Order of two Bloch levels at Γ in a tetragonal lattice with space group P4₂bc

A particle in the infinite continuum has H = −∇² + V, with

V = −2 C₁ + 1.5 C₂ + 1.5 C₃
C₁ = sin 2z
C₂ = cos 2x cos z − cos 2y cos z
C₃ = sin 2x sin y cos z + sin x sin 2y cos z

The coordinates are the phases bᵢ·r of the cell's reciprocal basis, so ∇² = ∂x² + ∂y² + 0.75∂z², with energies in units of ħ²b₁²/2m. Reciprocal vectors G = (h, j, l) have integer entries, and |G|² = h² + j² + 0.75l².

At Bloch vector k = (0, 0, 0), sector A is even under (x, y, z) → (−y + π, −x + π, z + π), and odd under (−x + π, y + π, z). Sector B is odd under (−y + π, −x + π, z + π) and (−x + π, y + π, z). Bound their lowest levels, E_A and E_B, and Δ = E_B − E_A.

Bounds are rounded outwards (lower ones down, upper ones up). Percentages and bounds on Δ come from the printed numbers.

Term by term V ≥ −(2×1 + 1.5×2 + 1.5×2) = −8, and subdividing the cell proves V ≥ v = −4.96.

Sector A has symmetrized waves of kinetic energy 1, 1.75, 1.75, …, of which 15 are needed.

function | kinetic energy t | mean square
f₁ = cos x − cos y | 1 | 1
f₂ = cos x cos z + cos y cos z | 1.75 | 1/2
f₃ = cos x sin z + cos y sin z | 1.75 | 1/2
f₄ = cos x sin 2z − cos y sin 2z | 4 | 1/2
f₅ = cos 2x cos y cos z + cos x cos 2y cos z | 5.75 | 1/4
f₆ = cos 2x cos y sin z + cos x cos 2y sin z | 5.75 | 1/4
f₇ = cos x sin 3z + cos y sin 3z | 7.75 | 1/2
f₈ = cos 3x cos z + cos 3y cos z | 9.75 | 1/2
f₉ = cos 3x sin z + cos 3y sin z | 9.75 | 1/2
f₁₀ = sin 3x sin y cos z − sin x sin 3y cos z | 10.75 | 1/4
f₁₁ = sin 3x sin y sin z − sin x sin 3y sin z | 10.75 | 1/4
f₁₂ = cos 2x cos y sin 3z + cos x cos 2y sin 3z | 11.75 | 1/4
f₁₃ = cos x cos 4z − cos y cos 4z | 13 | 1/2
f₁₄ = cos 3x sin 3z + cos 3y sin 3z | 15.75 | 1/2
f₁₅ = sin 3x sin y sin 3z − sin x sin 3y sin 3z | 16.75 | 1/4

C₁f₁ = f₄
C₂f₁ = (1/2) f₂ − f₅ + (1/2) f₈
C₃f₁ = (1/2) f₁₀
Vf₁ = 0.75 f₂ − 2 f₄ − 1.5 f₅ + 0.75 f₈ + 0.75 f₁₀
C₁f₄ = (1/2) f₁ − (1/2) f₁₃
C₂f₄ = (1/4) f₃ − (1/2) f₆ + (1/4) f₇ + (1/4) f₉ − (1/2) f₁₂ + (1/4) f₁₄
C₃f₄ = (1/4) f₁₁ + (1/4) f₁₅
Vf₄ = −f₁ + 0.375 f₃ − 0.75 f₆ + 0.375 f₇ + 0.375 f₉ + 0.375 f₁₁ − 0.75 f₁₂ + f₁₃ + 0.375 f₁₄ + 0.375 f₁₅

So f₁ has energy θ = 1, and squared couplings (after normalization) w₂ = 0.75²/2 = 0.28125, w₄ = 2²/2 = 2, w₅ = 1.5²/4 = 0.5625, w₈ = 0.75²/2 = 0.28125 and w₁₀ = 0.75²/4 = 0.140625. Orthogonal to f₁ and f₄, H ≥ t + v ≥ 1.75 − 4.96 = −3.21. So E = −3.29 is a lower bound if the Schur complement of H − E on f₁ and f₄ is nonnegative. Each other function lowers that by at most the product of its couplings over t + v − E, which leaves [[a, b], [b, c]], with
a = 4.29 − 0.28125/0.08 − 0.5625/4.08 − 0.28125/8.08 − 0.140625/9.08 ≥ 0.586
c = 3.645 − 0.0703125/0.08 − 0.140625/4.08 − 0.0703125/6.08 − 0.0703125/8.08 − (9/256)/9.08 − 0.140625/10.08 − 0.5/11.33 − 0.0703125/14.08 − (9/256)/15.08 ≥ 2.642
b = −1
As a > 0 and ac ≥ b², E_A ≥ −3.29. From above, f₁ + u f₄ has energy (1 − 2 u + 2 u²)/(1 + 0.5 u²), and u = 0.56 gives E_A ≤ 0.44.

Sector B starts at t = 1, 1.75, 1.75, …, of which 21 are needed.

function | t | mean square
g₁ = cos x + cos y | 1 | 1
g₂ = cos x cos z − cos y cos z | 1.75 | 1/2
g₃ = cos x sin z − cos y sin z | 1.75 | 1/2
g₄ = sin x sin y cos z | 2.75 | 1/8
g₅ = sin x sin y sin z | 2.75 | 1/8
g₆ = cos x sin 2z + cos y sin 2z | 4 | 1/2
g₇ = cos 2x cos y cos z − cos x cos 2y cos z | 5.75 | 1/4
g₈ = cos 2x cos y sin z − cos x cos 2y sin z | 5.75 | 1/4
g₉ = cos x sin 3z − cos y sin 3z | 7.75 | 1/2
g₁₀ = sin 2x sin 2y cos z | 8.75 | 1/8
g₁₁ = sin 2x sin 2y sin z | 8.75 | 1/8
g₁₂ = sin x sin y sin 3z | 8.75 | 1/8
g₁₃ = cos 3x cos z − cos 3y cos z | 9.75 | 1/2
g₁₄ = cos 3x sin z − cos 3y sin z | 9.75 | 1/2
g₁₅ = sin 3x sin y cos z + sin x sin 3y cos z | 10.75 | 1/4
g₁₆ = sin 3x sin y sin z + sin x sin 3y sin z | 10.75 | 1/4
g₁₇ = cos 2x cos y sin 3z − cos x cos 2y sin 3z | 11.75 | 1/4
g₁₈ = cos x cos 4z + cos y cos 4z | 13 | 1/2
g₁₉ = sin 2x sin 2y sin 3z | 14.75 | 1/8
g₂₀ = cos 3x sin 3z − cos 3y sin 3z | 15.75 | 1/2
g₂₁ = sin 3x sin y sin 3z + sin x sin 3y sin 3z | 16.75 | 1/4

C₁g₁ = g₆
C₂g₁ = (1/2) g₂ + g₇ + (1/2) g₁₃
C₃g₁ = g₄ + g₁₀ + (1/2) g₁₅
Vg₁ = 0.75 g₂ + 1.5 g₄ − 2 g₆ + 1.5 g₇ + 1.5 g₁₀ + 0.75 g₁₃ + 0.75 g₁₅
C₁g₆ = (1/2) g₁ − (1/2) g₁₈
C₂g₆ = (1/4) g₃ + (1/2) g₈ + (1/4) g₉ + (1/4) g₁₄ + (1/2) g₁₇ + (1/4) g₂₀
C₃g₆ = (1/2) g₅ + (1/2) g₁₁ + (1/2) g₁₂ + (1/4) g₁₆ + (1/2) g₁₉ + (1/4) g₂₁
Vg₆ = −g₁ + 0.375 g₃ + 0.75 g₅ + 0.75 g₈ + 0.375 g₉ + 0.75 g₁₁ + 0.75 g₁₂ + 0.375 g₁₄ + 0.375 g₁₆ + 0.75 g₁₇ + g₁₈ + 0.75 g₁₉ + 0.375 g₂₀ + 0.375 g₂₁

Here θ = 1, and w₂ = 0.75²/2 = 0.28125, w₄ = 1.5²/8 = 0.28125, w₆ = 2²/2 = 2, w₇ = 1.5²/4 = 0.5625, w₁₀ = 1.5²/8 = 0.28125, w₁₃ = 0.75²/2 = 0.28125 and w₁₅ = 0.75²/4 = 0.140625. Keeping g₁ and g₆, with E = −3.3 below 1.75 − 4.96:
a = 4.3 − 0.28125/0.09 − 0.28125/1.09 − 0.5625/4.09 − 0.28125/7.09 − 0.28125/8.09 − 0.140625/9.09 ≥ 0.689
c = 3.65 − 0.0703125/0.09 − 0.0703125/1.09 − 0.140625/4.09 − 0.0703125/6.09 − 0.140625/7.09 − 0.0703125/8.09 − (9/256)/9.09 − 0.140625/10.09 − 0.5/11.34 − 0.0703125/13.09 − 0.0703125/14.09 − (9/256)/15.09 ≥ 2.655
b = −1
As a > 0 and ac ≥ b², E_B ≥ −3.3. From above, g₁ + u g₆ has energy (1 − 2 u + 2 u²)/(1 + 0.5 u²), and u = 0.56 gives E_B ≤ 0.44.

So far −3.74 ≤ Δ ≤ 3.73, which leaves the order open. Now let P project on a sector's n functions of least kinetic energy, listed above or not. Ritz's upper bound ignores the rest. Schur's lower bound keeps the couplings to them, but lowers V to −4.96 among them. Aronszajn's lowers W = V + 4.96 ≥ 0 to WP(PWP)⁻¹PW, and also bounds the second level, which Temple's inequality needs.

sector | n | Ritz (upper) | Schur | Aronszajn | Temple | (upper − best lower)/splitting | time
A | 1 | 1.00 | −3.30 | −3.23 | no bound | 2.2×10⁴% | 4 ms
A | 3 | 0.46 | −3.04 | −2.97 | no bound | 1.8×10⁴% | 5 ms
A | 9 | 0.00 | −0.70 | −0.56 | −5.92 | 2882% | 5 ms
A | 20 | −0.219 | −0.331 | −0.318 | −1.101 | 510% | 6 ms
A | 46 | −0.2851 | −0.2891 | −0.2889 | −0.3503 | 20% | 10 ms
A | 102 | −0.288153 | −0.288209 | −0.288207 | −0.289776 | 0.28% | 29 ms
A | 230 | −0.28820052 | −0.28820064 | −0.28820064 | −0.28820647 | 0.00062% | 0.1 s
B | 1 | 1.00 | −3.31 | −3.23 | no bound | 2.2×10⁴% | 4 ms
B | 3 | 0.46 | −2.40 | −2.25 | no bound | 1.4×10⁴% | 4 ms
B | 7 | 0.01 | −0.80 | −0.66 | no bound | 3448% | 5 ms
B | 18 | −0.22 | −0.36 | −0.35 | −1.15 | 669% | 7 ms
B | 41 | −0.3027 | −0.3091 | −0.3087 | −0.3899 | 31% | 10 ms
B | 96 | −0.307546 | −0.307644 | −0.307641 | −0.310014 | 0.49% | 26 ms
B | 213 | −0.30762934 | −0.30762956 | −0.30762956 | −0.30763907 | 0.0011% | 0.1 s

Hence −0.01942904 ≤ Δ ≤ −0.01942870, and B is lower. The table's percentages take the splitting as 0.01942887. Among all the levels at this k (uncertified), E_A is band 6.

First-order perturbation theory gives Δ = 0, missing the splitting. Second order gives 1 − 0.28125/0.75 − 2/3 − 0.5625/4.75 − 0.28125/8.75 − 0.140625/9.75 ≈ −0.20665 for A, which is provably too high, by about 420% of |Δ|. For B it gives 1 − 0.28125/0.75 − 0.28125/1.75 − 2/3 − 0.5625/4.75 − 0.28125/7.75 − 0.28125/8.75 − 0.140625/9.75 ≈ −0.40366, which is provably too low, by about 494% of |Δ|.

Against E_B ≈ −0.308, at n = 7 the Ritz value, 0.001, is 0.309 too high and the Schur bound, −0.799, is 0.491 too low. The omitted part of the state has mean kinetic energy 7.1 and mean potential −1.7 (uncertified), where the bound assumes −4.96. Giving every omitted function the least of their kinetic energies, 5, makes the Schur bound −1.465, which multiplies its error by 2.4. Using the floor −8 instead makes the Schur bound −3.174, which multiplies its error by 5.8.